The one-dimensional soft-Coulomb model of [He–H–H–H]⁺

Four electrons on a continuous line repel by w(r) = 1/√(r² + 1), in atomic units. Fixed nuclei of charges 2, 1, 1 and 1 at x = −2.25, −0.75, 0.75 and 2.25 attract each with v(x) = −2/√((x + 2.25)² + 1) − 1/√((x + 0.75)² + 1) − 1/√((x − 0.75)² + 1) − 1/√((x − 2.25)² + 1). E is the lowest triplet. Nuclear repulsion is not included.

Bounds, including those on v, orbital energies and Onsager's cost, are rounded outwards (lower ones down, upper ones up). Gaps and the percentage recovered come from the printed numbers.

Cutting the line at ±12 with Neumann conditions can only lower E, and v ≥ −0.441 outside. With one, two, three or four electrons out there, their repulsion dropped and the rest bounded as below, the energy is at least −6.487 − 0.441 = −6.928, −4.999 − 2 × 0.441 = −5.881, −2.820 − 3 × 0.441 = −4.143 or −4 × 0.441 = −1.764. So a lower bound for |x| < 12 holds on the whole line, up to −6.928.

At the nuclei, v(−2.25) = −2 − 1/√3.25 − 1/√10 − 1/√21.25 = −3.088, v(−0.75) = −2/√3.25 − 1 − 1/√3.25 − 1/√10 = −2.980, v(0.75) = −2/√10 − 1/√3.25 − 1 − 1/√3.25 = −2.742 and v(2.25) = −2/√21.25 − 1/√10 − 1/√3.25 − 1 = −2.305. Inside the cuts, orbitals 1 to 5 have energies of at least −2.820, −2.379, −1.916, −1.469, −1.109. Dropping w gives E ≥ −2 × 2.820 − 2.379 − 1.916 = −9.935.

Onsager: w is positive definite, so the four electrons with countercharges 1.2, 0.9, 0.7 and 0.7 at −2.25, −0.75, 0.75 and 2.25 have energy ≥ 0, self-terms included. In place of their repulsion, v becomes −0.8/√((x + 2.25)² + 1) − 0.1/√((x + 0.75)² + 1) − 0.3/√((x − 0.75)² + 1) − 0.3/√((x − 2.25)² + 1), at a cost of ½(4 + 1.2² + 0.9² + 0.7² + 0.7²)w(0) + 2.2w(1.5) + 1.47w(3) + 0.84w(4.5) ≤ 5.483. The new levels inside the cuts give E ≥ −2 × 0.780 − 0.554 − 0.328 − 5.483 = −7.925, recovering 73% of w's effect (about 2.74).

A preliminary trial state gives E ≤ −7.19. Bazley's inequality w ≥ P[P(w + c)⁻¹P]⁻¹P − c holds for any projection P and shift c > 0. If P keeps the orbital products with energy under the cutoff −7.19 + 6c, all others stay at or above −7.19, and a finite matrix gives the bound. Projected singly, the pairs in the orbitals (1,1,2,3), even or odd under exchange, would trade means for harmonic means:
pair | number | ⟨w⟩ | 1/⟨1/(w + 0.02)⟩ − 0.02
(1,1) even | 1 | 0.698 | 0.615
(1,2) odd | 1.5 | 0.542 − 0.121 ≈ 0.421 | 0.374
(1,2) even | 0.5 | 0.542 + 0.121 ≈ 0.663 | 0.560
(1,3) odd | 1.5 | 0.484 − 0.061 ≈ 0.423 | 0.367
(1,3) even | 0.5 | 0.484 + 0.061 ≈ 0.545 | 0.400
(2,3) odd | 1 | 0.499 − 0.119 ≈ 0.380 | 0.303
First order is about −9.935 + 0.698 + 1.5 × 0.421 + 0.5 × 0.663 + 1.5 × 0.423 + 0.5 × 0.545 + 0.380 ≈ −6.987. The cutoff −7.07 keeps 122 triplets and gives −7.212. The best trial state's main configurations in the first eight orbitals have these uncertified weights.
orbitals | energy | in that matrix's lowest state | in the best trial state
(1,1,2,3) | −2 × 2.820 − 2.379 − 1.916 = −9.935 | 0.7508 | 0.7442
(1,1,2,5) | −2 × 2.820 − 2.379 − 1.109 = −9.128 | 0.0968 | 0.1002
(1,1,2,4) | −2 × 2.820 − 2.379 − 1.469 = −9.488 | 0.0586 | 0.0572
(1,1,3,4) | −2 × 2.820 − 1.916 − 1.469 = −9.025 | 0.0430 | 0.0451
(1,2,3,4) | −2.820 − 2.379 − 1.916 − 1.469 = −8.584 | 0.0150 | 0.0160
(1,2,3,3) | −2.820 − 2.379 − 2 × 1.916 = −9.031 | 0.0093 | 0.0093
(1,2,2,4) | −2.820 − 2 × 2.379 − 1.469 = −9.047 | 0.0078 | 0.0078
all others | – | 0.0187 | 0.0202

Rayleigh–Ritz with walls at ±12 gives upper bounds, and gaps are relative to w's effect, 2.74.
c | cutoff | Neumann states | lower | upper | gap | time
0.02 | −7.07 | 122 | −7.212 | −7.191 | 0.77% | 70 ms
0.15 | −6.29 | 307 | −7.2017 | −7.1931 | 0.31% | 0.13 s
0.3 | −5.39 | 751 | −7.1978 | −7.1938 | 0.15% | 0.35 s
With fewer states, Neumann cuts at ±4 give −7.351 inside but only −8.323 outside, and walls there give −6.959. Neumann cuts at ±7 give −7.199 inside but only −7.292 outside, and walls there give −7.192. Altogether −7.1978 ≤ E ≤ −7.1938.

Moving the four nuclei gives:
spacings | nuclear repulsion | that plus E
0.5, 0.5, 0.5 | 4w(0.5) + 3w(1) + 2w(1.5) = 6.8084 | [−2.0207, −2.0139]
1, 1, 1 | 4w(1) + 3w(2) + 2w(3) = 4.8025 | [−3.1465, −3.1415]
1.5, 1.5, 1.5 | 4w(1.5) + 3w(3) + 2w(4.5) = 3.60134 | [−3.5965, −3.5924]
2, 2, 2 | 4w(2) + 3w(4) + 2w(6) = 2.8453 | [−3.7685, −3.7630]
3, 3, 3 | 4w(3) + 3w(6) + 2w(9) = 1.9790 | [−3.7981, −3.7915]
The total falls at each step outwards.